A particle in a convex pentagon

The vertices are A(1, 0), B(4, 0), C(6, 1), D(5, 4) and E(0, 1). Bound the lowest eigenvalue λ of the continuum −∇² with hard walls.

Bounds are rounded outwards (lower ones down, upper ones up), and mean energies are rounded up. Gaps and errors come from the printed bounds.

Each side has a linear function d that vanishes on it, and a point's distance from it is d/|∇d|.

side | function | length | value at (4, 3/2) | length/distance
AB | d₁ = y | 3 | 3/2 | 2
BC | d₂ = 2y + 4 − x | √5 | 3 | 5/3
CD | d₃ = 19 − 3x − y | √10 | 11/2 | 20/11
DE | d₄ = 3x + 5 − 5y | √34 | 19/2 | 68/19
EA | d₅ = x + y − 1 | √2 | 9/2 | 4/9

The area is S = 13.5, the perimeter P = 15.6435, and the last column adds up to Q = 9.5082. As 18d₂ + d₃ + 7d₄ = 126, the inradius is R ≤ 126/(18√5 + √10 + 7√34) ≤ 1.496. With j = 2.4048255… the first zero of J₀, the classical inequalities for convex regions give:

name | inequality | bound
Hersch | λ ≥ (π/2R)² | 1.102
Makai | λ ≥ (πP/4S)² | 0.8282
Faber–Krahn | λ ≥ πj²/S | 1.345
Pólya–Szegő | λ ≤ j²Q/2S | 2.037
Pólya | λ ≤ (πP/2S)² | 3.314

Next, |∇ψ|² = (1/13)(2∂xψ − 3∂yψ)² + (1/13)(3∂xψ + 2∂yψ)². The longest chords in these directions are (6/7)×(2, −3) (between C and (30/7, 25/7)) and (8/5)×(3, 2) (between D and (1/5, 4/5)). On a chord t×v, the squared derivative along v costs at least π²/t², so λ ≥ π²(49/468 + 25/832) ≥ 1.329.

Barta's bound is the infimum of −∇²φ/φ for a positive φ. With φ = d₁^0.4 d₂^0.6 d₃^0.9 d₄ d₅^0.7 that ratio is

0.24/d₁² + 1.2/d₂² + 0.9/d₃² + 0.42/d₅² − 0.96/(d₁d₂) + 0.72/(d₁d₃) + 4/(d₁d₄) − 0.56/(d₁d₅) − 1.08/(d₂d₃) + 15.6/(d₂d₄) − 0.84/(d₂d₅) + 7.2/(d₃d₄) + 5.04/(d₃d₅) + 2.8/(d₄d₅).

Exact Bernstein coefficients on 12 triangles show it to be at least 1.17. At (3.8, 1.3), where d = (1.3, 2.8, 6.3, 9.9, 4.1), it is 1.181. This bound is below Faber–Krahn's.

Crouzeix–Raviart elements prove λ₂ ≥ 3.17, so Temple's bound is mean − variance/(3.17 − mean). The trial states are d₁d₂d₃d₄d₅ times a polynomial. The mean energy and variance below belong to the polynomial that is best for Temple, and Rayleigh's upper bound has its own.

degree | terms | mean | variance | Temple | Rayleigh | gap/Rayleigh | time
0 | 1 | 2.346 | 5.06 | no bound | 2.346 | – | 4 ms
1 | 3 | 1.891 | 1.088 | 1.040 | 1.856 | 44% | 5 ms
2 | 6 | 1.840 | 0.8015 | 1.237 | 1.778 | 30% | 6 ms
4 | 15 | 1.926 | 0.691 | 1.370 | 1.748 | 22% | 10 ms
6 | 28 | 1.942 | 0.597 | 1.455 | 1.741 | 16% | 20 ms
8 | 45 | 1.942 | 0.5425 | 1.500 | 1.7383 | 14% | 30 ms

Lehmann–Goerisch with 606 quintic finite-element functions gives 1.736431 ≤ λ ≤ 1.736432. Measured from the latter, Temple's error at degree 8 is about 130 times Rayleigh's. At B, with 153.4°, ψ grows as r^1.17, but these polynomials as r².